A sum of squares for an Anderson impurity model on a graph of five sites and eight bonds

The operator cᵢσ removes an electron of spin σ, with nᵢσ = c†ᵢσcᵢσ and nᵢ = nᵢ↑ + nᵢ↓. Summing over both spins, over all sites and over the bonds 1–2, 1–3, 2–3, 2–4, 2–5, 3–4, 3–5, 4–5, H = −Σ t(c†ᵢσcⱼσ + h.c.) + Σ U nᵢ↑nᵢ↓ + Σ ε nᵢ. There are N particles. Enclose the lowest eigenvalue E₀ for
  (a) t = −1; U = 8 on site 1 and 0 elsewhere; ε = −2 on site 1 and 0 elsewhere; N = 5
  (b) t = −1 on 1–2, 1–3 and 2 elsewhere; U = 6 on site 1 and 0 elsewhere; ε = −3 on site 1 and 0 elsewhere; N = 5

Bounds are rounded outwards (lower ones down, upper ones up). Unless stated otherwise, percentages come from the rounded numbers as printed.

(a) The aim is to write the energy as a constant plus squares A†A, whose means cannot be negative. H is unchanged by complex conjugation, ↑ ↔ ↓ and the site permutations (2 3) and (4 5). Average the ground state over the group that these generate, and write ≃ between operators that then have equal means. Then H ≃ −4n₁↑ + 8c†₁↑c₂↑ + 4c†₂↑c₃↑ + 16c†₂↑c₄↑ + 4c†₄↑c₅↑ + 8n₁↑n₁↓. Take
  A₁ = 2c₁↑ + c₂↑ + c₃↑ + 2n₁↓c₁↑
    A₁†A₁ = 4n₁↑ + n₂↑ + n₃↑ + 12n₁↑n₁↓ + (2c†₁↑c₂↑ + 2c†₁↑c₃↑ + c†₂↑c₃↑ + 2n₁↓c†₁↑c₂↑ + 2n₁↓c†₁↑c₃↑ + h.c.) ≃ 4n₁↑ + 2n₂↑ + 8c†₁↑c₂↑ + 2c†₂↑c₃↑ + 12n₁↑n₁↓ + 8n₁↑c†₁↓c₂↓
  A₂ = c₁↑ + 4c₂↑ + 5c₃↑ + 5c₄↑ + 5c₅↑ − n₁↓c₁↑
    A₂†A₂ = n₁↑ + 16n₂↑ + 25n₃↑ + 25n₄↑ + 25n₅↑ − n₁↑n₁↓ + (4c†₁↑c₂↑ + 5c†₁↑c₃↑ + 5c†₁↑c₄↑ + 5c†₁↑c₅↑ + 20c†₂↑c₃↑ + 20c†₂↑c₄↑ + 20c†₂↑c₅↑ + 25c†₃↑c₄↑ + 25c†₃↑c₅↑ + 25c†₄↑c₅↑ − 4n₁↓c†₁↑c₂↑ − 5n₁↓c†₁↑c₃↑ − 5n₁↓c†₁↑c₄↑ − 5n₁↓c†₁↑c₅↑ + h.c.) ≃ n₁↑ + 41n₂↑ + 50n₄↑ + 18c†₁↑c₂↑ + 20c†₁↑c₄↑ + 40c†₂↑c₃↑ + 180c†₂↑c₄↑ + 50c†₄↑c₅↑ − n₁↑n₁↓ − 18n₁↑c†₁↓c₂↓ − 20n₁↑c†₁↓c₄↓
  A₃ = 5c†₁↑ − 2c†₂↑ − c†₃↑ + c†₄↑ + c†₅↑ − 5n₁↓c†₁↑
    A₃†A₃ = 32 − 25n₁↑ − 25n₁↓ − 4n₂↑ − n₃↑ − n₄↑ − n₅↑ + 25n₁↑n₁↓ + (10c†₁↑c₂↑ + 5c†₁↑c₃↑ − 5c†₁↑c₄↑ − 5c†₁↑c₅↑ − 2c†₂↑c₃↑ + 2c†₂↑c₄↑ + 2c†₂↑c₅↑ + c†₃↑c₄↑ + c†₃↑c₅↑ − c†₄↑c₅↑ − 10n₁↓c†₁↑c₂↑ − 5n₁↓c†₁↑c₃↑ + 5n₁↓c†₁↑c₄↑ + 5n₁↓c†₁↑c₅↑ + h.c.) ≃ 32 − 50n₁↑ − 5n₂↑ − 2n₄↑ + 30c†₁↑c₂↑ − 20c†₁↑c₄↑ − 4c†₂↑c₃↑ + 12c†₂↑c₄↑ − 2c†₄↑c₅↑ + 25n₁↑n₁↓ − 30n₁↑c†₁↓c₂↓ + 20n₁↑c†₁↓c₄↓
  (Σn − 5) ≃ −5 + 2n₁↑ + 4n₂↑ + 4n₄↑, whose mean is 0
Let W = 6A₁†A₁ + A₂†A₂ + A₃†A₃ − 12(Σn − 5), and compare it with the energy term by term:
operator | coefficient in W | in 12H
c†₁↑c₂↑ | 6·8 + 18 + 30 = 96 | 96
c†₂↑c₃↑ | 6·2 + 40 − 4 = 48 | 48
c†₂↑c₄↑ | 180 + 12 = 192 | 192
c†₄↑c₅↑ | 50 − 2 = 48 | 48
n₁↑n₁↓ | 6·12 − 1 + 25 = 96 | 96
n₁↑ | 6·4 + 1 − 50 − 12·2 = −49 | −48
n₂↑ | 6·2 + 41 − 5 − 12·4 = 0 | 0
n₁↑c†₁↓c₂↓ | 6·8 − 18 − 30 = 0 | 0
n₄↑ | 50 − 2 − 12·4 = 0 | 0
c†₁↑c₄↑ | 20 − 20 = 0 | 0
n₁↑c†₁↓c₄↓ | −20 + 20 = 0 | 0
1 | 32 − 12·(−5) = 92 | 0
So 12H ≃ W − 92 + n₁↑. As ⟨W⟩ ≥ 0 and products of n's have means in [0, 1] and the other terms in [−½, ½], E₀ ≥ −23/3 ≥ −7.6667.

For an upper bound, take the product (unnormalized; a ket lists its sites' occupations 0, ↑, ↓ or 2, and its own creation operators stand in the order of those sites, ↑ before ↓):
  2|↑20⟩ − 2|↑↑↓⟩ + 2|↑↓↑⟩ + 2|↑02⟩ − |02↑⟩ − |0↑2⟩ on sites 1, 2 and 3, with ⟨c†₁↑c₂↑⟩ = ⟨c†₁↑c₃↑⟩ = −2/9, ⟨c†₁↓c₂↓⟩ = ⟨c†₁↓c₃↓⟩ = ⟨n₁↑n₁↓⟩ = ⟨n₁↓⟩ = 0, ⟨c†₂↑c₃↑⟩ = −4/9, ⟨c†₂↓c₃↓⟩ = −1/2, ⟨n₁↑⟩ = 8/9
  |20⟩ − |↑↓⟩ + |↓↑⟩ + |02⟩ on sites 4 and 5, with ⟨c†₄↑c₅↑⟩ = ⟨c†₄↓c₅↓⟩ = −1/2
The blocks are created one after another. Between two of them, hopping has mean 0, and densities are independent. This gives 4·(−2/9) + 2·(−4/9) + 6·(−1/2) = −43/9 from the hopping, 0 from the interaction and −2·(8/9) = −16/9 from the site terms. So ⟨H⟩ = −59/9 ≤ −6.5555.

Hence −7.6667 ≤ E₀ ≤ −6.5555, a gap of 23% of the energy that the trial state gains by hopping (4.778). Numerically (uncertified) E₀ ≈ −7.3022, so the upper bound has 67% of the slack. Of the unrounded lower bound's slack in the ground state, in shares rounded to add up, the squares in turn hold 44%, 10%, 38%, and the leftover terms 8%, on average over the degenerate ground states.

(b) Average as before. Then H ≃ −6n₁↑ + 8c†₁↑c₂↑ − 8c†₂↑c₃↑ − 32c†₂↑c₄↑ − 8c†₄↑c₅↑ + 6n₁↑n₁↓. Take
  A₁ = 3c₂↑ + 3c₃↑ − 2c₄↑ − c₅↑ + 7n₁↓c₁↑
    A₁†A₁ = 9n₂↑ + 9n₃↑ + 4n₄↑ + n₅↑ + 49n₁↑n₁↓ + (9c†₂↑c₃↑ − 6c†₂↑c₄↑ − 3c†₂↑c₅↑ − 6c†₃↑c₄↑ − 3c†₃↑c₅↑ + 2c†₄↑c₅↑ + 21n₁↓c†₁↑c₂↑ + 21n₁↓c†₁↑c₃↑ − 14n₁↓c†₁↑c₄↑ − 7n₁↓c†₁↑c₅↑ + h.c.) ≃ 18n₂↑ + 5n₄↑ + 18c†₂↑c₃↑ − 36c†₂↑c₄↑ + 4c†₄↑c₅↑ + 49n₁↑n₁↓ + 84n₁↑c†₁↓c₂↓ − 42n₁↑c†₁↓c₄↓
  A₂ = 10c†₂↑ + 11c†₃↑ + 11c†₄↑ + 11c†₅↑ − n₁↓c†₁↑
    A₂†A₂ = 463 + n₁↓ − 100n₂↑ − 121n₃↑ − 121n₄↑ − 121n₅↑ − n₁↑n₁↓ − (110c†₂↑c₃↑ + 110c†₂↑c₄↑ + 110c†₂↑c₅↑ + 121c†₃↑c₄↑ + 121c†₃↑c₅↑ + 121c†₄↑c₅↑ − 10n₁↓c†₁↑c₂↑ − 11n₁↓c†₁↑c₃↑ − 11n₁↓c†₁↑c₄↑ − 11n₁↓c†₁↑c₅↑ + h.c.) ≃ 463 + n₁↑ − 221n₂↑ − 242n₄↑ − 220c†₂↑c₃↑ − 924c†₂↑c₄↑ − 242c†₄↑c₅↑ − n₁↑n₁↓ + 42n₁↑c†₁↓c₂↓ + 44n₁↑c†₁↓c₄↓
  A₃ = 13c†₁↑ − 5c†₂↑ − 4c†₃↑ − 7n₁↓c†₁↑
    A₃†A₃ = 210 − 169n₁↑ − 133n₁↓ − 25n₂↑ − 16n₃↑ + 133n₁↑n₁↓ + (65c†₁↑c₂↑ + 52c†₁↑c₃↑ − 20c†₂↑c₃↑ − 35n₁↓c†₁↑c₂↑ − 28n₁↓c†₁↑c₃↑ + h.c.) ≃ 210 − 302n₁↑ − 41n₂↑ + 234c†₁↑c₂↑ − 40c†₂↑c₃↑ + 133n₁↑n₁↓ − 126n₁↑c†₁↓c₂↓
  (Σn − 5) ≃ −5 + 2n₁↑ + 4n₂↑ + 4n₄↑, whose mean is 0
Let W = A₁†A₁ + A₂†A₂ + A₃†A₃ + 61(Σn − 5):
operator | in W | in 30H
c†₁↑c₂↑ | 234 | 240
c†₂↑c₃↑ | 18 − 220 − 40 = −242 | −240
c†₂↑c₄↑ | −36 − 924 = −960 | −960
c†₄↑c₅↑ | 4 − 242 = −238 | −240
n₁↑n₁↓ | 49 − 1 + 133 = 181 | 180
n₁↑ | 1 − 302 + 61·2 = −179 | −180
n₂↑ | 18 − 221 − 41 + 61·4 = 0 | 0
n₁↑c†₁↓c₂↓ | 84 + 42 − 126 = 0 | 0
n₄↑ | 5 − 242 + 61·4 = 7 | 0
n₁↑c†₁↓c₄↓ | −42 + 44 = 2 | 0
1 | 463 + 210 + 61·(−5) = 368 | 0
So 30H ≃ W − 368 − n₁↑ − 7n₄↑ + 6c†₁↑c₂↑ + 2c†₂↑c₃↑ − 2c†₄↑c₅↑ − n₁↑n₁↓ − 2n₁↑c†₁↓c₄↓. Thus E₀ ≥ (−368 − 1 − 7 − 3 − 1 − 1 − 1 − 1)/30 = −383/30 ≥ −12.7667.

For an upper bound, take the product:
  |2↑⟩ + 3|↑2⟩ on sites 1 and 2, with ⟨c†₁↑c₂↑⟩ = 0, ⟨c†₁↓c₂↓⟩ = −3/10, ⟨n₁↑n₁↓⟩ = ⟨n₁↓⟩ = 1/10, ⟨n₁↑⟩ = 1
  |200⟩ + |↑↓0⟩ + |↑0↓⟩ − |↓↑0⟩ − |↓0↑⟩ + |020⟩ + |0↑↓⟩ − |0↓↑⟩ + |002⟩ on sites 3, 4 and 5, with ⟨c†₃↑c₄↑⟩ = ⟨c†₃↓c₄↓⟩ = ⟨c†₃↑c₅↑⟩ = ⟨c†₃↓c₅↓⟩ = ⟨c†₄↑c₅↑⟩ = ⟨c†₄↓c₅↓⟩ = 1/3
This gives 2·(−3/10) − 24·(1/3) = −43/5 from the hopping, 6·(1/10) = 3/5 from the interaction and −3 − 3·(1/10) = −33/10 from the site terms. So ⟨H⟩ = −113/10 = −11.3.

Hence −12.7667 ≤ E₀ ≤ −11.3, a gap of 17% of the energy that the trial state gains by hopping (8.6). Numerically E₀ ≈ −12.3026, so the upper bound has 68% of the slack. The squares hold 21%, 5%, 10%, and the leftover terms 64%, on average over the degenerate ground states.